A one-dimensional cluster A₂BC with contact forces

The real line holds two bosons A of mass 1, one particle B of mass 5 and one particle C of mass 5. H = Σpᵢ²/2mᵢ + Σgᵢⱼδ(xᵢ − xⱼ) over six pairs (ħ = 1), where g(AA) = −1, g(AB) = 1, g(AC) = −2 and g(BC) = −1. Is A₂BC stable, and where is the bottom E of its spectrum?

Decimal bounds are rounded outwards (lower ones down, upper ones up). Percentages come from the printed bounds.

A pair of reduced mass μ has the cusp exp(−κ|x|), with κ = −μg: κ(AA) = 1 × 1/2 = 1/2, κ(AB) = −1 × 5/6 = −5/6, κ(AC) = 2 × 5/6 = 5/3 and κ(BC) = 1 × 5/2 = 5/2. So A₂ is bound at −½ × 1/2 × 1 = −1/4, AC is bound at −½ × 5/3 × 2 = −5/3 and BC is bound at −½ × 5/2 × 1 = −5/4.

Hall–Post: the internal kinetic energy is the sum of the pairs' relative ones with weights (mᵢ + mⱼ)/12, and each weight divides that pair's energy. Dropping the AB repulsion leaves E ≥ −(1/4)/(1/6) − 2 × (5/3)/(1/2) − (5/4)/(5/6) = −29/3 ≥ −9.6667.

Barta: E is at least the least Hψ/ψ of any positive ψ. The product ψ of the six cusps cancels every δ, and decays in each gap at the rate a = Σκ of the pairs spanning it. With vᵢ = −∂ᵢ ln ψ/mᵢ, the six orderings up to reflection have
ordering | a | v | Hψ/ψ = −Σ½mv² | probability
AABC | 4/3, 5/3, 35/6 | −4/3, −1/3, −5/6, 7/6 | −8/9 − 1/18 − 125/72 − 245/72 = −73/12 | 92/1295
AACB | 4/3, 5/3, 5/6 | −4/3, −1/3, 1/6, 1/6 | −8/9 − 1/18 − 5/72 − 5/72 = −13/12 | 92/185
ABAC | 4/3, 23/6, 35/6 | −4/3, −1/2, −2, 7/6 | −8/9 − 5/8 − 2 − 245/72 = −83/12 | 8/259
ABCA | 4/3, 23/6, 4/3 | −4/3, −1/2, 1/2, 4/3 | −8/9 − 5/8 − 5/8 − 8/9 = −109/36 | 5/37
ACAB | 4/3, 23/6, 5/6 | −4/3, −1/2, 3, 1/6 | −8/9 − 5/8 − 9/2 − 5/72 = −73/12 | 8/37
BAAC | 5/6, 23/6, 35/6 | −1/6, −3, −2, 7/6 | −5/72 − 9/2 − 2 − 245/72 = −359/36 | 64/1295
The least value, in BAAC, proves E ≥ −359/36 ≥ −9.9723. The probabilities go as 1/Πa, and averaging gives E ≤ −10573/3108 ≤ −3.4018.

The v need not be a gradient. Squaring ∂ᵢ + mᵢvᵢ proves E ≥ −max Σ½mv² whenever the separation speeds of two neighbours, before and after their exchange, add up to at least −2g: 2 for AA, −2 for AB, 4 for AC and 2 for BC. The optimum rounds to this, with v reversed and negated in mirror images.
ordering | v | Σ½mv²
AABC | −0.5, 0.5, −0.94, 0.93 | 4.62125
AACB | −2.4, −1.4, 0.32, 0.45 | 4.62225
ABAC | −1.01, −0.57, −1.1, 0.99 | 4.37755
ABCA | −0.96, −0.64, 0.38, 2.32 | 4.537
ACAB | −2.06, −0.04, 2.24, 0 | 4.6346
BAAC | 0, −2.27, −1.27, 0.71 | 4.64315
In ACAB, for instance, AC has 2.02 + 1.98 = 4 with CAAB, CA has 2.28 + 1.72 = 4 with AACB and AB has −2.24 + 0.32 = −1.92 with ACBA. Hence E ≥ −4.64315.

For an upper bound, let the rate in a gap depend freely on the two groups that it separates: a = 2.1 for A–ABC, 0.01 for B–A₂C, 3.4 for C–A₂B, 3.4 for A₂–BC and 2.2 for AB–AC.
ordering | probability | v | Σ½mv² | contacts Σga
AABC | 0.0008 | −2.1, −1.3, 0, 0.68 | 4.206 | −2.1 + 3.4 − 3.4 = −2.1
AACB | 0.2845 | −2.1, −1.3, 0.678, 0.002 | 4.199 | −2.1 − 6.8 − 0.01 = −8.91
ABAC | 0.0013 | −2.1, −0.02, −1.2, 0.68 | 4.082 | 2.1 + 2.2 − 6.8 = −2.5
ABCA | 0.0021 | −2.1, −0.02, 0.02, 2.1 | 4.412 | 2.1 − 2.2 − 4.2 = −4.3
ACAB | 0.4397 | −2.1, −0.02, 2.19, 0.002 | 4.604 | −4.2 − 4.4 + 0.01 = −8.59
BAAC | 0.2716 | −0.002, −2.19, −1.2, 0.68 | 4.274 | 0.01 − 2.2 − 6.8 = −8.99
The unrounded entries give E ≤ −4.3695, and sums of 3, 8 and 24 such functions, with identical particles told apart and then symmetrized, give −4.3804, −4.3816 and −4.3825 (1.0 s).

Against E ≤ −4.3825, relative gaps are 121% for Hall–Post, 128% for Barta and 5.7% for the unrounded v, whose bound is −4.6321 (10 ms). Dropping the AB repulsion lowers that to −5.751.

The same bound on the fragments gives thresholds of at least −4.3849 for B + A₂C, at least −2.3345 for A + ABC, −5/3 for AB + AC, −3/2 for A₂ + BC and at least −0.2500 for C + A₂B. The upper bound is not below the value for B + A₂C, so stability is left open.